Quantum bond vibrations in a C₁₂H₁₀ skeleton with two six-membered rings

In a Su–Schrieffer–Heeger model without Coulomb terms, 12 π electrons in all, each of spin ½, move on 12 carbon atoms, bonded along 1–2–3–4–5–6–7–8–3, 5–12–11–10–9–6. The one-electron matrix h has −t on each of the 13 bonds, and each t is the coordinate of its own untruncated oscillator, with the potential (t − 1)²/κ and the quantum ω. In units of an unstrained bond's hopping, κ = 0.6 and ω = 0.05. Enclose the ground energy E, counted from the free oscillators' zero-point energy.

Bounds are rounded outwards (lower ones down, upper ones up), and both terms of a bond's energy are rounded so as to lower it. The tables' gaps come from the printed numbers.

At t = 1, det(x + h) = x¹² − 13x¹⁰ + 61x⁸ − 131x⁶ + 134x⁴ − 60x² + 9. The occupied Hückel levels are −2.343, −1.819, −1.353, −1.202, −0.792, −0.546, which before rounding give −16.111. A Lewis structure that doubles 1–2, 3–4, 5–12, 6–9, 7–8, 10–11, at t = 1.6, gives E ≤ −6·2.6 = −15.6.

At any geometry the electrons' energy is at least −tr|X|, with X = h − μ, and tr|X| ≤ tr(A + XA⁻¹X)/2 for every matrix A > 0. That is quadratic in the t's, so H lies above a set of softened harmonic oscillators. For μ = 0 and a diagonal A, each atom adds −A/2. A bond gains −ct², with c the mean of 1/A on its two atoms, and its ground energy is −c/(1 − κc) + (ω/2)(√(1 − κc) − 1).
A = 2.1, as in McClelland's bound, gives E ≥ −12·1.05 − 13(0.6667 + 0.0039) = −21.3178. Better, take A = 1.5 on the one atom with one bond, 2 on the eight atoms with two bonds and 2.4 on the three atoms with three bonds:
one bond of type 1–2: c = 7/12, 1 − κc = 13/20, energy −0.8975 − 0.0049
four bonds of type 2–2: c = 1/2, 1 − κc = 7/10, energy −0.7143 − 0.0041
seven bonds of type 2–3: c = 11/24, 1 − κc = 29/40, energy −0.6322 − 0.0038
one bond of type 3–3: c = 5/12, 1 − κc = 3/4, energy −0.5556 − 0.0034
So E ≥ −(1·1.5 + 8·2 + 3·2.4)/2 − 1·0.9024 − 4·0.7184 − 7·0.636 − 1·0.559 = −21.137.

From above, relaxing the bonds to t = 1 + κp, with p the bond order, moves the levels to −3.17, −2.48, −1.88, −1.66, −1.16, −0.85, at an elastic cost of 3.151. From the unrounded levels, that determinant gives E ≤ −19.244, and mixing in states with one phonon and one electron–hole pair gives E ≤ −19.261 (20 ms). The unrounded levels' HOMO–LUMO gap goes from 1.093 to 1.695. The tables give upper minus lower bound relative to the upper bound's gain over Hückel, here 3.150. The choice A = |X|, with μ at the Fermi level, makes the inequality exact at one geometry. At the relaxed one its diagonal is 1.46, 1.88, 2.13, 1.73, 2.15, 2.13, 1.81, 1.81, 1.80, 1.85, 1.86, 1.79. The first two rows are worked above, and each later bound is a separate certificate with a full matrix A.
A | E ≥ | gap
a number | −21.3178 | 65%
by number of bonds | −21.137 | 60%
|X| with every t ≈ 1.37 | −19.415 | 4.9%
|X| at the relaxed geometry | −19.314 | 1.7%
optimized (6 ms) | −19.314 | 1.7%

At the relaxed geometry the comparison potential touches the true one and is convex, so for classical nuclei that geometry is the global minimum (to 10⁻⁶ in energy). The optimized A leaves frequencies of 0.72, 0.72, 0.73, 0.74, 0.76, 0.77, 0.79, 0.80, 0.81, 0.83, 0.84, 0.85, 0.86 times ω. Against the determinant it loses 0.070, 0.33% of that in the potential's minimum and 99.67% in zero-point energy, while the phonon admixture gains 0.017. Uncertified:
bonds | Hückel p | relaxed t | mean t in the lower bound
1–2 | 0.91 | 1.56 | 1.56
2–3 | 0.41 | 1.21 | 1.21
3–4 | 0.66 | 1.42 | 1.42
3–8, 5–12, 6–7 | 0.55 | 1.32 | 1.32
4–5 | 0.57 | 1.33 | 1.33
5–6 | 0.51 | 1.32 | 1.32
6–9 | 0.56 | 1.33 | 1.33
7–8 | 0.74 | 1.46 | 1.45
9–10 | 0.72 | 1.45 | 1.44
10–11 | 0.60 | 1.35 | 1.35
11–12 | 0.72 | 1.45 | 1.45

one change | range of relaxed t | E ≥, relaxed A | E ≥, optimized A | E ≤ | gap
ω = 0.03 | as above | −19.287 | −19.286 | −19.254 | 1.0%
ω = 0.3 | as above | −19.663 | −19.655 | −19.338 | 9.8%
ω = 0.5 | as above | −19.941 | −19.920 | −19.390 | 16%
ω = 1 | as above | −20.638 | −20.559 | −19.496 | 31%
κ = 0.1 | 1.04 to 1.09 | −16.645 | −16.645 | −16.634 | 2.1%
κ = 0.2 | 1.08 to 1.18 | −17.179 | −17.179 | −17.158 | 2.0%
κ = 0.3 | 1.11 to 1.28 | −17.712 | −17.712 | −17.683 | 1.8%
κ = 1.2 | 1.36 to 2.14 | −22.528 | −22.527 | −22.437 | 1.4%
κ = 1.5 | 1.42 to 2.44 | −24.141 | −24.141 | −24.035 | 1.3%